Boundary terms in a cluster bound for the attractive Hubbard model on a chain with four-rings and four sites per cell at n = 3/4

Spin-½ electrons move on an infinite one-dimensional lattice with sites A, B, C and D in each cell. Each cell's bonds, with the far end's cell offset in brackets, are of four types:
  α: A–B, B–D
  β: A–C, C–D
  γ: B–B(1)
  δ: D–A(1)
Coordination numbers are 3 for A and D, 4 for B, and 2 for C.

  H = −Σ_bonds t T_ij + Σ_sites U d_i,

with T_ij = Σ_σ (c†_iσ c_jσ + h.c.), n_i = n_i↑ + n_i↓ and d_i = n_i↑ n_i↓. Here t = 1 and U = −1. There are n = 3/4 electrons per site, or 3 per cell, and e is the ground-state energy per site.

Take the clusters I = B0 C0 D0 A1 and II = A0 B0 D0 B1, with sites numbered 1 to 4 in that order. Sites are named by position, so B1 is site B of cell 1. Which equalities between the means of equivalent operators raise their lower bound on e most, starting from equal weights?

Bounds are rounded outwards (lower ones down, upper ones up). Gaps and percentages come from the printed numbers.

Averaging a ground state over the lattice's symmetries keeps its energy and gives equivalent terms equal means. The equivalent sites are A ~ D. So if a cluster operator h has the same total coefficient, for each type of term, as one cell of H − μ Σ n_i, then 4e − 3μ = ⟨h⟩, which is at least the lowest level λ of h over all sectors of particle number and Sᶻ. Each bound has its own best μ, and a cluster's means refer to a mixture of the lowest states of h with the right density. Cluster I has the bonds α 13, β 23, δ 34. Cluster II has the bonds α 12 23, γ 24. Equal weights on all their symmetric copies give
  h on I = −(2/3) T_13 − 2 T_23 − T_34 − 0.5(d_3 + d_4) − (1/3) d_1 − d_2 − μ[0.5(n_3 + n_4) + (1/3) n_1 + n_2],
  h on II = −(2/3)(T_12 + T_23) − T_24 − 0.5(d_1 + d_3) − (1/3)(d_2 + d_4) − μ[0.5(n_1 + n_3) + (1/3)(n_2 + n_4)],
and, adding the two λ, e ≥ −2.0699 at μ ≈ −0.50. The largest sector has 36 states. Some of the means that should agree are (uncertified)
  d_3 in I 0.274, d_4 in I 0.195, d_1 in II 0.219, d_3 in II 0.219;
  d_1 in I 0.207, d_2 in II 0.273, d_4 in II 0.203;
  T_13 in I 0.567, T_12 in II 0.924, T_23 in II 0.924;
  n_3 in I 1.017, n_4 in I 0.539, n_1 in II 0.613, n_3 in II 0.613;
  n_1 in I 0.489, n_2 in II 1.022, n_4 in II 0.778.

Upper bounds come from trial states. Uncorrelated sites, filled at random so as to minimize just the on-site terms, have energy −0.375. A BCS state (on-site pair amplitudes up to 0.04) gives e ≤ −1.4890. Matrix-product states of bond dimension 16, 40 and 100 give e ≤ −1.4324, −1.4749 and −1.4929. A gap is the distance from a lower bound to −1.4929, relative to the energy −0.375 + 1.4929 = 1.1179 gained over the uncorrelated sites.

If operators F and G are equivalent in the lattice, a multiple of F − G may be added to h, and the best one forces ⟨F⟩ = ⟨G⟩. We write X_ij = Σ_σ (c†_iσ c_jσ + h.c.) n_i,−σ and Y_ij = Σ_σ (c†_iσ c_jσ + h.c.)(n_i,−σ − n_j,−σ)². For the five types of operator whose means disagree most, among simple ones on up to three orbitals, imposing just the most violated relation gives
  n_2 in II − n_1 in I, with mean 0.533: e ≥ −2.0699;
  n_3 in I − n_4 in I, with mean 0.478: e ≥ −2.0699;
  T_23 in II − T_13 in I, with mean 0.357: e ≥ −2.0621;
  X_23 in II − X_13 in I, with mean 0.334: e ≥ −2.0688;
  Y_23 in II − Y_13 in I, with mean 0.267: e ≥ −2.0638.
Each step below makes such trials and keeps the best, reoptimizing all coefficients. An arrow is a translation, and ~ another symmetry.
step | F | G | their sites | ⟨F⟩, ⟨G⟩ before | both after | lower bound | its rise as a share of the starting gap
1 | T_23 in II | T_13 in I | B0 D0 → B0 D0 | 0.924, 0.567 | 0.704 | −2.0621 | 1.4%
2 | T_12 in II | T_23 in II | A0 B0 ~ B0 D0 | 0.970, 0.704 | 0.781 | −2.0575 | 0.8%
3 | n_2 in II | n_1 in I | B0 → B0 | 1.022, 0.584 | 1.041 | −2.0575 | 0%
4 | n_3 d_1 in I | n_3 d_2 in II | D0 B0 → D0 B0 | 0.417, 0.000 | 0.306 | −2.0431 | 2.5%
5 | n_2 n_3 in II | n_1 n_2 in II | B0 D0 ~ A0 B0 | 1.124, 0.087 | 0.587 | −2.0325 | 1.8%
6 | n_3 in I | n_4 in I | D0 ~ A1 | 1.010, 0.192 | 0.982 | −2.0187 | 2.4%
7 | n_3 in I | n_1 in II | D0 ~ A0 | 0.982, 0.284 | 0.823 | −1.9816 | 6.4%
8 | T_34 in II | T_14 in I | D0 B1 ~ B0 A1 | 0.703, −0.520 | 0.252 | −1.9533 | 4.9%
9 | d_1 in II | d_3 in I | A0 ~ D0 | 0.297, 0.153 | 0.158 | −1.9349 | 3.2%

At step 7 the largest mismatch, 0.902 between T_34 in II and T_14 in I, would have gained 0.0178, against 0.0371 for the one kept. Steps 4, 5 and 8 bring in operators that h did not contain. Rounded to three decimals, the final certificate, at μ = −1.108, adds to h
  0.111(T_23 in II − T_13 in I) + 0.225(T_12 in II − T_23 in II) + 0.506(n_2 in II − n_1 in I) + 0.514(n_3 d_1 in I − n_3 d_2 in II) − 0.078(n_2 n_3 in II − n_1 n_2 in II) + 0.456(n_3 in I − n_4 in I) + 0.691(n_3 in I − n_1 in II) + 0.157(T_34 in II − T_14 in I) + 0.557(d_1 in II − d_3 in I).
With 0, 1, 2, … electrons the lowest levels are about 0.00, −1.32, −2.904, −2.904, −2.904, −2.885, −2.885, 0.64, 3.68 on I; 0.00, −0.71, −1.512, −1.511, −1.511, −1.511, −1.487, 0.06, 1.19 on II. The proved minima give e ≥ [−2.9040 − 1.5122 − 1.108 × 3]/4 ≥ −1.9351. A separate certificate, not shown, has less rounded coefficients, and its own minima over all particle numbers give −1.9349.

Optimizing the weights of H's terms imposes 12 relations and gives −1.9341. Whole families, with S_i the spin at i, P_ij = c†_i↑ c†_i↓ c_j↓ c_j↑ + h.c., S_ij = ½ c†_i σ c_j + h.c. (σ being the Pauli matrices) and R_kij = c†_k↑ c†_k↓ (c_i↓ c_j↑ + c_j↓ c_i↑) + h.c., add to that:
family | more relations | lower bound | share of that gap closed
+ T_ij | 1 | −1.9077 | 6.0%
+ Y_ij | 3 | −1.9186 | 3.5%
+ X_ij | 9 | −1.9209 | 3.0%
+ n_i d_j | 9 | −1.9335 | 0.1%
+ n_i n_j | 3 | −1.9339 | 0.05%
+ the families on up to two orbitals together | 34 | −1.9058 | 6.4%
+ the families on up to three orbitals together | 40 | −1.9053 | 6.5%
The single families' largest mismatches at the optimized weights are T_34 in II 0.782 against T_14 in I −0.430; Y_34 in II 0.461 against Y_14 in I −0.281; X_43 in II 0.288 against X_14 in I −0.222; n_4 d_1 in I 0.138 against n_3 d_4 in II 0.122; n_1 n_4 in I 0.640 against n_3 n_4 in II 0.571.
The families P_ij, S_i·S_j, d_i d_j, n_k T_ij, S_k·S_ij, R_kij, d_k T_ij, n_k S_i·S_j and d_k S_i·S_j, with 15 relations in all, gain next to nothing alone and have no row. The last row took 0.3 s from a warm start, and the nine chosen relations reach 82% of its gain over their starting point.

The gap 0.4124 of the best bound splits among the terms of H by the difference of their uncertified means:
term | coefficient per site | mean in the bound | in the best trial state | part of the gap
d_i on A and D | −0.5 | 0.1582 | 0.1772 | −0.0095
d_i on B | −0.25 | 0.2528 | 0.1658 | 0.0218
d_i on C | −0.25 | 0.1086 | 0.1591 | −0.0126
T_ij on α bonds | −0.5 | 0.8998 | 0.6852 | 0.1073
T_ij on β bonds | −0.5 | 1.2623 | 1.0454 | 0.1085
T_ij on γ bonds | −0.25 | 1.5081 | 0.8461 | 0.1655
T_ij on δ bonds | −0.25 | 1.1109 | 0.9854 | 0.0314

Result: −1.9053 ≤ e ≤ −1.4929, a gap of 37%. The lower bound comes from adding the families on up to three orbitals together, by a separate certificate that is not shown.